A bulk exciton with Rashba coupling in both bands

In effective atomic units, H = ½p² + 0.75(σ_xp_y − σ_yp_x) − 0.4(τ_xp_y − τ_yp_x) − 1/r describes the relative motion at zero total momentum, with Pauli matrices σ and τ for the two carriers and no exchange. Enclose E, the lowest level with J_z = L_z + (σ_z + τ_z)/2 = 0, odd parity under x → −x combined with σ_xτ_x and even parity in z, in the 3D continuum.

Bounds are rounded outwards (lower ones down, upper ones up), and each ε up to which W ≥ 0 is proved is rounded down. Gaps and percentages come from the printed numbers.

The mirror parity makes the two helicities opposite, so the couplings subtract. Without the attraction, H₀ has in this sector the lowest band ½p² − √((1.15p_y)² + (1.15p_x)²). Its minimum is at |p| = 1.15, where the energy is E₀ = −1.15²/2 = −0.66125. Below, a label (m, spin) stands for its normalized projection on the mirror sector, so that m = 0 with ↑↓ has the spinor (|↑↓⟩ − |↓↑⟩)/√2.

Absorbing the coupling into a matrix gauge field costs at most (1.3225 + 1.3225)/2, so the diamagnetic inequality gives E ≥ −0.5 − 1.3225 = −1.8225. Giving 0.23p² to the attraction puts its lowest level in this sector, n = 1, at −0.5/0.46. Then the band of H₀ − 0.23p² starts at −1.15²/1.08 = −529/432. Together, E ≥ −2.3115. From above, the trial function e^(−λr) with nℓ, m, spin = 1s, 0, ↑↓ has ⟨H⟩ = 0.5λ² − λ, and λ = 1 gives E ≤ −0.5.

To prove E ≥ ε, show that H − ε has no negative eigenvalue. For a share t of the kinetic energy, write H − ε = [t(p² + λ²)/2 − 1/r] + W. The bracket is diagonal in the Sturmians, which are Coulomb functions with the common exponent λ and ⟨1/r⟩ = 1. Its entries are tλn − 1, with n = radial nodes + ℓ + 1, so only the first few are negative. If W ≥ 0, then W ≥ WP(PWP)⁻¹PW for any projector P (Aronszajn), and with P on a few Sturmians that leaves a finite matrix. For one function φ, with w = ⟨s, Wφ⟩ on each Sturmian s, the determinant changes sign, so that one negative eigenvalue is lifted, if ⟨φ, Wφ⟩ + Σw²/(tλn − 1) < 0. Sturmians left out of a table have w = 0.

Take t = 0.39, λ = 1.8 and ε = −1.72. Then the band of H₀ − 0.195p² starts at −1.15²/1.22 = −529/488. That is at least ε + tλ²/2 = −1.0882, so W ≥ 0. For the single Sturmian φ with nℓ, m, spin = 1s, 0, ↑↓,
  Wφ = [1.098/r + 0.1 + 0.75(σ_xp_y − σ_yp_x) − 0.4(τ_xp_y − τ_yp_x)]φ.
The table has each operator's element between s and φ at λ = 1. By scaling, w is their sum with the weights 0.1/1.8 ≈ 0.055556, 0.75 and −0.4, plus 1.098 for s = φ.
s (nℓ, m, spin) | overlap | σ_xp_y − σ_yp_x | τ_xp_y − τ_yp_x | w | tλn − 1 | w²/(tλn − 1)
1s, 0, ↑↓ | 1 | 0 | 0 | 1.1536 | −0.298 | −4.4657
2s, 0, ↑↓ | −√2/2 | 0 | 0 | −0.039284 | 0.404 | 0.00382
2p, 1, ↓↓ | 0 | −1 | 1 | −1.1500 | 0.404 | 3.2735
The last column and ⟨φ, Wφ⟩ = 1.1536 add up to −0.035 < 0. That lifts the bracket's only negative entry, so E ≥ −1.72.

A mixture φ = Σ c·s does better, at t = 0.32, λ = 1.8 and ε = −1.539. Then the band of H₀ − 0.16p² starts at −1.15²/1.36 = −529/544. That covers ε + tλ²/2 = −1.0206. With ⟨X⟩ for ⟨s, Xφ⟩ at λ = 1.8,
  w = ⟨s, Wφ⟩ = 1.224·n·c − 0.081⟨1⟩ + 0.75⟨σ_xp_y − σ_yp_x⟩ − 0.4⟨τ_xp_y − τ_yp_x⟩.
s (nℓ, m, spin) | c | ⟨1⟩ | ⟨σ_xp_y − σ_yp_x⟩ | ⟨τ_xp_y − τ_yp_x⟩ | w | tλn − 1 | w²/(tλn − 1)
1s, 0, ↑↓ | 5 | 2.778 | −2.000 | 2.000 | 3.595 | −0.424 | −30.48
2s, 0, ↑↓ | 0 | −1.964 | 0 | 0 | 0.1591 | 0.152 | 0.1665
2p, 1, ↓↓ | 2 | 2.222 | −5.000 | 5.000 | −1.034 | 0.152 | 7.034
3s, 0, ↑↓ | 0 | 0 | 1.155 | −1.155 | 1.328 | 0.728 | 2.423
3p, 1, ↓↓ | 0 | −1.1111 | 0 | 0 | 0.09000 | 0.728 | 0.011
3d, 0, ↑↓ | 0 | 0 | −1.633 | 1.633 | −1.878 | 0.728 | 4.845
Here Σ cw = 15.91 and the last column sums to −16.00. Their total is negative, so E ≥ −1.539.

Now P takes all Sturmians with n ≤ N. The upper bound is Rayleigh–Ritz's in the same shells, with its own λ, and both are checked in interval arithmetic.
N | functions | λ | t | lower | upper | gap/binding | seconds, given λ
1 | 1 | 1.9 | 0.37 | −1.72 | −0.50 | 1.6 | 0.008
2 | 3 | 1.7 | 0.35 | −1.53 | −1.28 | 0.33 | 0.008
3 | 6 | 1.7 | 0.32 | −1.447 | −1.382 | 0.085 | 0.007
5 | 15 | 1.7 | 0.315 | −1.4229 | −1.4199 | 0.0039 | 0.01
7 | 28 | 1.7 | 0.315 | −1.421845 | −1.421732 | 1.5e-4 | 0.01
10 | 55 | 1.7 | 0.315 | −1.42180712 | −1.42180642 | 9.2e-7 | 0.02
The binding energy obeys 0.76055642 ≤ E₀ − E ≤ 0.76055712, and relative gaps use its lower end. The earlier lower bounds fall short of the best upper one by 53% (diamagnetic inequality), 117% (shared kinetic energy), 39% (one-function projection) and 15% (mixture).

Perturbation theory from −1/2 adds −1.3225 (ℓ = 1) at second order. Its total, −1.823, is below the best lower bound by 53% of the binding energy.

Keeping only the lowest angular momenta, at N = 7 and the same λ, with t searched afresh:
max ℓ | its weight in ψ at N = 10 (uncertified) | lower | upper
0 | 0.5461 | −1.72 | −0.49
1 | 0.3788 | −1.503 | −1.324
2 | 0.0567 | −1.441 | −1.397
3 | 0.0152 | −1.4254 | −1.4176
4 | 0.0025 | −1.42248 | −1.42085

At N = 7 and λ = 1.7, a small t leaves more Sturmians with tλn < 1, and a large t makes W ≥ 0 fail sooner:
t | 1/(tλ) | W ≥ 0 is proved up to ε = | lower
0.03 | 19.6 | −0.7251 | none found
0.08 | 7.35 | −0.8344 | −1.4317
0.2 | 2.94 | −1.1156 | −1.42201
0.315 | 1.87 | −1.4206 | −1.421845
0.63 | 0.934 | −2.6976 | −2.70

The best Ritz function's moments (uncertified), with the first trial's in brackets, are ⟨1/r⟩ ≈ 1.24 (1.00), ⟨r⟩ ≈ 1.16 (1.50), ⟨σ_xp_y − σ_yp_x⟩ ≈ −1.39 (0), ⟨τ_xp_y − τ_yp_x⟩ ≈ 1.39 (0) and ⟨σ·τ⟩ ≈ −1.42 (−3.00).

Other levels, bounded the same way:
sector | level | lower | upper | level − E ≥ | ≤
J_z = 0, even mirror parity, even in z | 1 | −0.61163 | −0.61162 | 0.81017 | 0.81019
J_z = 1, even in z | 1 | −1.26349 | −1.26348 | 0.15831 | 0.15833
J_z = 2, even in z | 1 | −0.98639 | −0.98638 | 0.43541 | 0.43543

Varying a factor on the coupling:
factor | E₀ | binding at least | at most
0.3 | −0.05951 | 0.54917 | 0.54918
0.7 | −0.3240 | 0.67218 | 0.67219
1 | −0.66125 | 0.76055 | 0.76056
1.4 | −1.296 | 0.86329 | 0.86330